The one-dimensional exponential model of H₅⁺

Four electrons on a continuous line repel by w(r) = exp(−r/3), in atomic units. Fixed nuclei of charges 1, 1, 1, 1 and 1 at x = −5.25, −2.75, −1.25, 1.25 and 5.25 attract each with v(x) = −exp(−|x + 5.25|/3) − exp(−|x + 2.75|/3) − exp(−|x + 1.25|/3) − exp(−|x − 1.25|/3) − exp(−|x − 5.25|/3). E is the lowest triplet, and E′ the second triplet. Nuclear repulsion is not included.

Bounds, including those on v, orbital energies and Onsager's cost, are rounded outwards (lower ones down, upper ones up). Gaps and the percentage recovered come from the printed numbers.

Cutting the line at ±15 with Neumann conditions can only lower E, and v ≥ −0.072 outside. With one, two, three or four electrons out there, their repulsion dropped and the rest bounded as below, the energy is at least −4.810 − 0.072 = −4.882, −3.735 − 2 × 0.072 = −3.879, −2.167 − 3 × 0.072 = −2.383 or −4 × 0.072 = −0.288. So a lower bound for |x| < 15 holds on the whole line, up to −4.882.

At the nuclei, v(−5.25) = −1 − exp(−5/6) − exp(−4/3) − exp(−13/6) − exp(−3.5) = −1.843, v(−2.75) = −exp(−5/6) − 1 − exp(−0.5) − exp(−4/3) − exp(−8/3) = −2.374, v(−1.25) = −exp(−4/3) − exp(−0.5) − 1 − exp(−5/6) − exp(−13/6) = −2.419, v(1.25) = −exp(−13/6) − exp(−4/3) − exp(−5/6) − 1 − exp(−4/3) = −2.076 and v(5.25) = −exp(−3.5) − exp(−8/3) − exp(−13/6) − exp(−4/3) − 1 = −1.478. Inside the cuts, orbitals 1 to 5 have energies of at least −2.167, −1.833, −1.579, −1.330, −1.163. Dropping w gives E ≥ −2 × 2.167 − 1.833 − 1.579 = −7.746.

Onsager: w is positive definite, so the four electrons with countercharges 0.7, 0.8, 0.8, 0.8 and 0.6 at −5.25, −2.75, −1.25, 1.25 and 5.25 have energy ≥ 0, self-terms included. In place of their repulsion, v becomes −0.3 exp(−|x + 5.25|/3) − 0.2 exp(−|x + 2.75|/3) − 0.2 exp(−|x + 1.25|/3) − 0.2 exp(−|x − 1.25|/3) − 0.4 exp(−|x − 5.25|/3), at a cost of ½(4 + 0.7² + 0.8² + 0.8² + 0.8² + 0.6²)w(0) + 0.64w(1.5) + 1.2w(2.5) + 1.68w(4) + 1.04w(6.5) + 0.48w(8) + 0.42w(10.5) ≤ 4.903. The new levels inside the cuts give E ≥ −2 × 0.458 − 0.370 − 0.288 − 4.903 = −6.477, recovering 58% of w's effect (about 2.19).

A preliminary trial state gives E ≤ −5.54. Bazley's inequality w ≥ P[P(w + c)⁻¹P]⁻¹P − c holds for any projection P and shift c > 0. If P keeps the orbital products with energy under the cutoff −5.54 + 6c, all others stay at or above −5.54, and a finite matrix gives the bound. Projected singly, the pairs in the orbitals (1,1,2,3), even or odd under exchange, would trade means for harmonic means:
pair | number | ⟨w⟩ | 1/⟨1/(w + 0.05)⟩ − 0.05
(1,1) even | 1 | 0.671 | 0.602
(1,2) odd | 1.5 | 0.517 − 0.105 ≈ 0.412 | 0.355
(1,2) even | 0.5 | 0.517 + 0.105 ≈ 0.622 | 0.536
(1,3) odd | 1.5 | 0.434 − 0.043 ≈ 0.391 | 0.332
(1,3) even | 0.5 | 0.434 + 0.043 ≈ 0.477 | 0.344
(2,3) odd | 1 | 0.435 − 0.136 ≈ 0.299 | 0.207
First order is about −7.746 + 0.671 + 1.5 × 0.412 + 0.5 × 0.622 + 1.5 × 0.391 + 0.5 × 0.477 + 0.299 ≈ −5.022. The cutoff −5.24 keeps 288 triplets and gives −5.558. The best trial state's main configurations in the first eight orbitals have these uncertified weights.
orbitals | energy | in that matrix's lowest state | in the best trial state
(1,1,2,5) | −2 × 2.167 − 1.833 − 1.163 = −7.330 | 0.3108 | 0.3088
(1,1,2,4) | −2 × 2.167 − 1.833 − 1.330 = −7.497 | 0.1423 | 0.1413
(1,1,2,3) | −2 × 2.167 − 1.833 − 1.579 = −7.746 | 0.1223 | 0.1209
(1,1,4,5) | −2 × 2.167 − 1.330 − 1.163 = −6.827 | 0.0955 | 0.0958
(1,1,3,4) | −2 × 2.167 − 1.579 − 1.330 = −7.243 | 0.0939 | 0.0928
(1,2,3,5) | −2.167 − 1.833 − 1.579 − 1.163 = −6.742 | 0.0542 | 0.0557
(1,2,3,4) | −2.167 − 1.833 − 1.579 − 1.330 = −6.909 | 0.0455 | 0.0467
all others | – | 0.1355 | 0.1380

Rayleigh–Ritz with walls at ±15 gives upper bounds, and gaps are relative to w's effect, 2.19.
c | cutoff | Neumann states | lower | upper | gap | time
0.05 | −5.24 | 288 | −5.5573 | −5.5534 | 0.18% | 0.12 s
0.2 | −4.34 | 934 | −5.5558 | −5.5542 | 0.073% | 0.47 s
At the fixed cutoff −5.24, c = 0.0025 gives −5.5579, c = 0.025 gives −5.5575, c = 0.05 gives −5.5573 and c = 0.055 gives only the omitted states' −5.24 − 6 × 0.055 = −5.57. Altogether −5.5558 ≤ E ≤ −5.5542.

The same method encloses the other state.
state | bound without w (inside the cuts) | main orbitals and weight | lower | upper | minus E
second triplet | −7.497 | (1,1,3,4), 18% | −5.4254 | −5.4239 | [0.1288, 0.1319]

Moving the five nuclei gives:
spacings | nuclear repulsion | that plus E | E′ − E
1.5, 0.5, 1.5, 3 | 4.2922 | [−2.7025, −2.6996] | [0.2759, 0.2820]
2, 1, 2, 3.5 | 3.3127 | [−2.9034, −2.9011] | [0.1971, 0.2024]
2.5, 1.5, 2.5, 4 | 2.59532 | [−2.9605, −2.9588] | [0.1288, 0.1319]
3, 2, 3, 4.5 | 2.0593 | [−2.9562, −2.9545] | [0.0779, 0.0813]
4, 3, 4, 5.5 | 1.3362 | [−2.8918, −2.8905] | [0.0219, 0.0248]
So along this path the total has a local minimum between (2, 1, 2, 3.5) and (3, 2, 3, 4.5).